Choosing moments to bound the energy of a seven-site cluster with 10 bonds in the Hubbard model

The seven sites have one orbital each, and the 10 bonds are 1–2–…–7, 1–5, 1–6, 3–6 and 4–6. The Hamiltonian is H = −t Σ hᵢⱼ + U Σ nᵢ↑nᵢ↓, where hᵢⱼ = Σσ (c†ᵢσ cⱼσ + h.c.) hops along a bond. Here t = −1 and U = 4, so energies are in units of |t|.

E₀ is the lowest energy of this finite lattice model with four electrons. Which of 11 families of constraints raise a lower bound on it most cheaply?

Bounds are rounded outwards (lower ones down, upper ones up). Unless stated otherwise, gaps and percentages come from the printed numbers.

The one-electron levels are −2.144, −1.618, −1.176, 0.306, 0.618, 0.809 and 3.205, so four free electrons close a shell below a gap of 0.442, at a total of −7.52. With the interaction, the best determinant found, which breaks spin symmetry with |n↑ − n↓| up to 0.63, gives E₀ ≤ −5.4590, and a Lanczos vector of spin 0 over 441 determinants gives E₀ ≤ −6.0387. Their difference, 0.5797, serves as the correlation energy.

A ground state makes the matrix ⟨A†B⟩ positive semidefinite for A, B in any list of operators, and has ⟨A†(Σnᵢ − 4)⟩ = 0, so the least ⟨H⟩ under these conditions is a lower bound. The first list has 1, cᵢσ, nᵢ, nᵢ↑nᵢ↓, cᵢ↑cᵢ↓, the spins Sᵢ and their adjoints. Averaging over spin rotations and the symmetry (1↔3, 4↔5) leaves 99 unknown moments, and the bound is −7.5241, which up to rounding is no better than dropping the interaction. No state has the optimal moments found. They make site 4 empty, single and double with probabilities p₀ = 0.272, p₁ = 0.728 and p₂ = 0.000, for which Cauchy–Schwarz limits √(⟨h₃₄⟩² + ⟨h₄₅⟩² + ⟨h₄₆⟩²) to √(8p₁)(√p₀ + √p₂) = 1.26, yet they have √(0.815² + 1.439² + 0.104²) = 1.66.

At site 1 the equations of motion are
  [c₁↑, H] = c₂↑ + c₅↑ + c₆↑ + 4n₁↓c₁↑,
  [n₁↓c₁↑, H] = 4n₁↓c₁↑ + (n₁↓c₂↑ − S⁻₁c₂↓ + c†₂↓c₁↑c₁↓) + (n₁↓c₅↑ − S⁻₁c₅↓ + c†₅↓c₁↑c₁↓) + (n₁↓c₆↑ − S⁻₁c₆↓ + c†₆↓c₁↑c₁↓).
They suggest some of these 11 candidates, each taken together with adjoints, spin-rotated images and i ↔ j:
- Hubbard operators: nᵢ↓cᵢ↑ on the 7 sites
- spin-flip hops: c†ᵢ↑cⱼ↓ on the 10 bonds
- triplet pairs: cᵢ↑cⱼ↑ on the 10 bonds
- spin-dressed electrons: Sᶻᵢcⱼ↑ + S⁻ᵢcⱼ↓ on the 10 bonds
- charge-dressed electrons: nᵢcⱼ↑ on the 10 bonds
- spin twists: Sᵢ×Sⱼ on the 10 bonds
- distant spin dressings: Sᶻᵢcₖ↑ + S⁻ᵢcₖ↓ on the 10 pairs i, k two bonds apart
- distant pairs: cᵢσ cₖσ′ on the 10 pairs i, k two bonds apart
- two-site density matrices: ρ ⪰ 0 on the 10 bonds
- three-site density matrices: ρ ⪰ 0 on the 17 connected triples
- stationarity conditions: ⟨[H, A†B]⟩ = 0, true of any eigenstate, for A and B of the form cᵢ↑ or nᵢ↓cᵢ↑

Each round tries every candidate left. The table gives the share of the remaining gap that it closes, and in brackets the moments that it adds. Of those that close at least 2% and a third of the round's largest share, the best per added moment is kept. A row ends when its family is kept. We stop after six rounds. Figures for sets whose bounds aren't printed use unrounded values.

candidate | round 1 | round 2 | round 3 | round 4 | round 5 | round 6
Hubbard operators | 44% (37)
spin-flip hops | 3% (87) | 0.2% (76) | 1% (57) | 0.1% (49) | 0.1% (23) | 0.1% (23)
triplet pairs | 0% (24) | 0% (24) | 0% (24) | 0% (24) | 0% (11) | 0% (11)
spin-dressed electrons | 0% (152) | 68% (177)
charge-dressed electrons | 4% (147) | 43% (172) | 19% (256) | 19% (320) | 19% (232)
spin twists | 0% (24) | 0% (24) | 0% (24) | 0% (24) | 0% (11) | 0% (11)
distant spin dressings | 0% (153) | 23% (178) | 39% (282)
distant pairs | 0% (87) | 0.3% (76) | 1% (76) | 0% (64) | 0% (56) | 0% (56)
two-site density matrices | 20% (17) | 5% (0) | 5% (0) | 7% (0) | 0% (0) | 0% (0)
three-site density matrices | 59% (636) | 55% (602) | 32% (498) | 32% (470)
stationarity conditions | 0% (46) | 5% (34) | 3% (34) | 1% (34) | 5% (16) | 6% (16)

round | added | moments | largest block | seconds for the kept set | E₀ ≥ | gap/correlation energy
1 | Hubbard operators | 136 | 10 | 0.04 | −6.8660 | 143%
2 | spin-dressed electrons | 313 | 21 | 0.1 | −6.3066 | 46%
3 | distant spin dressings | 595 | 32 | 0.3 | −6.2028 | 28%
4 | three-site density matrices | 1065 | 32 | 0.9 | −6.1497 | 19%
5 | charge-dressed electrons | 1297 | 43 | 1.8 | −6.1282 | 15%
6 | stationarity conditions | 1313 | 43 | 3.4 | −6.1225 | 14%

The spin-dressed electrons work together with the Hubbard operators: they raise the bound by under 0.001 in round 1, but by 0.5594 in round 2. Once the spin-dressed electrons are in, the gain from three-site density matrices falls from 0.453 to 0.087. Leaving one family out of the final set multiplies its gap by 3.4 (Hubbard operators), 2.9 (spin-dressed electrons), 1.72 (distant spin dressings), 1.57 (three-site density matrices), 1.26 (charge-dressed electrons) and 1.07 (stationarity conditions).

Here are some uncertified moments of the optima found, beside the symmetry-averaged trial state's. Spin correlations are left out where the energy needn't fix them yet.

moment | round 1 | round 2 | round 6 | trial state
⟨n₁⟩ | 0.591 | 0.600 | 0.614 | 0.616
⟨n₂⟩ | 0.501 | 0.526 | 0.481 | 0.431
⟨n₄⟩ | 0.629 | 0.631 | 0.664 | 0.716
⟨n₆⟩ | 0.741 | 0.679 | 0.669 | 0.649
⟨n₇⟩ | 0.319 | 0.334 | 0.292 | 0.256
⟨n₁↑n₁↓⟩ | 0.006 | 0.026 | 0.029 | 0.034
⟨n₂↑n₂↓⟩ | 0.005 | 0.012 | 0.013 | 0.009
⟨n₄↑n₄↓⟩ | 0.002 | 0.012 | 0.022 | 0.035
⟨n₆↑n₆↓⟩ | 0.015 | 0.044 | 0.042 | 0.042
⟨n₇↑n₇↓⟩ | 0.001 | 0.003 | 0.003 | 0.003
⟨h₁₂⟩ | −0.875 | −0.859 | −0.810 | −0.737
⟨h₁₅⟩ | −0.721 | −0.645 | −0.702 | −0.749
⟨h₁₆⟩ | −0.665 | −0.728 | −0.729 | −0.778
⟨h₄₅⟩ | −0.862 | −0.876 | −0.917 | −1.047
⟨h₄₆⟩ | −0.347 | −0.302 | −0.267 | −0.220
⟨h₆₇⟩ | −0.945 | −0.895 | −0.834 | −0.789
⟨S₁·S₂⟩ | – | −0.079 | −0.066 | −0.045
⟨S₁·S₅⟩ | – | −0.002 | −0.027 | −0.033
⟨S₁·S₆⟩ | – | −0.104 | −0.097 | −0.115
⟨S₄·S₅⟩ | – | −0.134 | −0.179 | −0.291
⟨S₄·S₆⟩ | – | 0.009 | 0.010 | 0.007
⟨S₆·S₇⟩ | – | −0.066 | −0.059 | −0.052

With the multipliers checked in interval arithmetic, the families kept give −6.1225 ≤ E₀ ≤ −6.0387. For other values of U, here is the bracket with the first list and Hubbard operators, and the share of it that one more family closes.

U | −8 | −2 | 1 | 2 | 8 | 16
E₀ ≤ | −18.294 | −9.248 | −6.965 | −6.558 | −5.553 | −5.252
E₀ ≥ | −18.939 | −9.585 | −7.127 | −6.986 | −6.780 | −6.729
spin-flip hops | 0% | 0% | 0% | 0% | 0.1% | 0%
triplet pairs | 0% | 0% | 0% | 0% | 0% | 0%
spin-dressed electrons | 22% | 44% | 76% | 72% | 66% | 65%
charge-dressed electrons | 67% | 54% | 52% | 46% | 40% | 39%
spin twists | 0% | 0% | 0% | 0% | 0% | 0%
distant spin dressings | 2% | 7% | 40% | 34% | 15% | 12%
distant pairs | 0% | 0% | 0% | 0.1% | 0.1% | 0.1%
two-site density matrices | 6% | 3% | 6% | 7% | 3% | 2%
three-site density matrices | 52% | 51% | 69% | 59% | 53% | 53%
stationarity conditions | 4% | 3% | 4% | 5% | 4% | 4%